A one-dimensional cluster A₂BC with contact forces

The real line holds two bosons A of mass 1, one particle B of mass 1 and one particle C of mass 2. H = Σpᵢ²/2mᵢ + Σgᵢⱼδ(xᵢ − xⱼ) over six pairs (ħ = 1), where g(AA) = 1, g(AB) = 0, g(AC) = −1 and g(BC) = −4. Is A₂BC stable, and where is the bottom E of its spectrum?

Decimal bounds, including those on the margin of stability, are rounded outwards (lower ones down, upper ones up). Percentages come from the printed bounds.

A pair of reduced mass μ has the cusp exp(−κ|x|), with κ = −μg: κ(AA) = −1 × 1/2 = −1/2, κ(AB) = 0 × 1/2 = 0, κ(AC) = 1 × 2/3 = 2/3 and κ(BC) = 4 × 2/3 = 8/3. So AC is bound at −½ × 2/3 × 1 = −1/3 and BC is bound at −½ × 8/3 × 4 = −16/3.

Hall–Post: the internal kinetic energy is the sum of the pairs' relative ones with weights (mᵢ + mⱼ)/5, and each weight divides that pair's energy. Dropping the AA repulsion leaves E ≥ −2 × (1/3)/(3/5) − (16/3)/(3/5) = −10.

Barta: E is at least the least Hψ/ψ of any positive ψ. The product ψ of the six cusps cancels every δ, and decays in each gap at the rate a = Σκ of the pairs spanning it. With vᵢ = −∂ᵢ ln ψ/mᵢ, the six orderings up to reflection have
ordering | a | v | Hψ/ψ = −Σ½mv² | probability
AABC | 1/6, 4/3, 4 | −1/6, −7/6, −8/3, 2 | −1/72 − 49/72 − 32/9 − 4 = −33/4 | 1/15
AACB | 1/6, 4/3, 8/3 | −1/6, −7/6, −2/3, 8/3 | −1/72 − 49/72 − 4/9 − 32/9 = −169/36 | 1/10
ABAC | 1/6, 17/6, 4 | −1/6, −8/3, −7/6, 2 | −1/72 − 32/9 − 49/72 − 4 = −33/4 | 8/255
ABCA | 1/6, 17/6, 1/6 | −1/6, −8/3, 4/3, 1/6 | −1/72 − 32/9 − 16/9 − 1/72 = −193/36 | 64/85
ACAB | 1/6, 17/6, 8/3 | −1/6, −4/3, 1/6, 8/3 | −1/72 − 16/9 − 1/72 − 32/9 = −193/36 | 4/85
BAAC | 8/3, 17/6, 4 | −8/3, −1/6, −7/6, 2 | −32/9 − 1/72 − 49/72 − 4 = −33/4 | 1/510
The least value, in AABC, ABAC and BAAC, proves E ≥ −33/4 = −8.2500. The probabilities go as 1/Πa, and averaging gives E ≤ −67/12 ≤ −5.5833.

The v need not be a gradient. Squaring ∂ᵢ + mᵢvᵢ proves E ≥ −max Σ½mv² whenever the separation speeds of two neighbours, before and after their exchange, add up to at least −2g: −2 for AA, 0 for AB, 2 for AC and 8 for BC. The optimum rounds to this, with v reversed and negated in mirror images.
ordering | v | Σ½mv²
AABC | 0, −0.85, −2.41, 1.62 | 5.8897
AACB | 0, −0.98, −1, 2.97 | 5.89065
ABAC | −0.33, −2.31, −0.75, 1.7 | 5.89375
ABCA | −0.65, −2.72, 1.28, 0.83 | 5.8933
ACAB | −0.53, −1.4, 0.62, 2.69 | 5.9107
BAAC | −2.13, −0.15, −1.15, 1.72 | 5.89935
In ABCA, for instance, AB has −2.07 + 2.07 = 0 with BACA, BC has 4 + 4 = 8 with ACBA and CA has −0.45 + 2.45 = 2 with ABAC. Hence E ≥ −5.9107.

For an upper bound, let the rate in a gap depend freely on the two groups that it separates: a = 0.46 for A–ABC, 2.9 for B–A₂C, 3.6 for C–A₂B, 1.3 for A₂–BC and 3.1 for AB–AC.
ordering | probability, rounded to sum to 1 | v | Σ½mv² | contacts Σga
AABC | 0.1532 | −0.46, −0.84, −2.3, 1.8 | 6.344 | 0.46 − 14.4 = −13.94
AACB | 0.1901 | −0.46, −0.84, −0.8, 2.9 | 5.304 | 0.46 − 1.3 − 11.6 = −12.44
ABAC | 0.0642 | −0.46, −2.64, −0.5, 1.8 | 6.956 | −3.6
ABCA | 0.5026 | −0.46, −2.64, 1.32, 0.46 | 5.439 | −12.4 − 0.46 = −12.86
ACAB | 0.0797 | −0.46, −1.32, 0.2, 2.9 | 6.073 | −0.46 − 3.1 = −3.56
BAAC | 0.0102 | −2.9, −0.2, −0.5, 1.8 | 7.590 | 3.1 − 3.6 = −0.5
The unrounded entries give E ≤ −5.7619, and sums of 3, 8 and 24 such functions, with identical particles told apart and then symmetrized, give −5.7686, −5.7927 and −5.8001 (1.1 s).

Against E ≤ −5.8001, relative gaps are 72% for Hall–Post, 42% for Barta and 1.6% for the unrounded v, whose bound is −5.8932 (20 ms). Dropping the AA repulsion lowers that to −6.090. Uncertified, the optimum's multipliers (and the trial state) give probability 0.322 (0.439) to ABCA, 0.266 (0.216) to AACB and 0.243 (0.183) to AABC, the trial state's three likeliest orderings, while ⟨δ⟩ is 0.03 (0.16) for AA, 0.44 (0.46) for AB, 0.57 (0.54) for AC and 2.67 (2.67) for BC.

The same bound on the fragments gives thresholds of at least −5.7054 for A + ABC, −16/3 for A₂ + BC, at least −0.5359 for B + A₂C, −1/3 for AB + AC and 0 for C + A₂B. So A₂BC is stable, by at least 0.0947, or about 1.6% of |E|.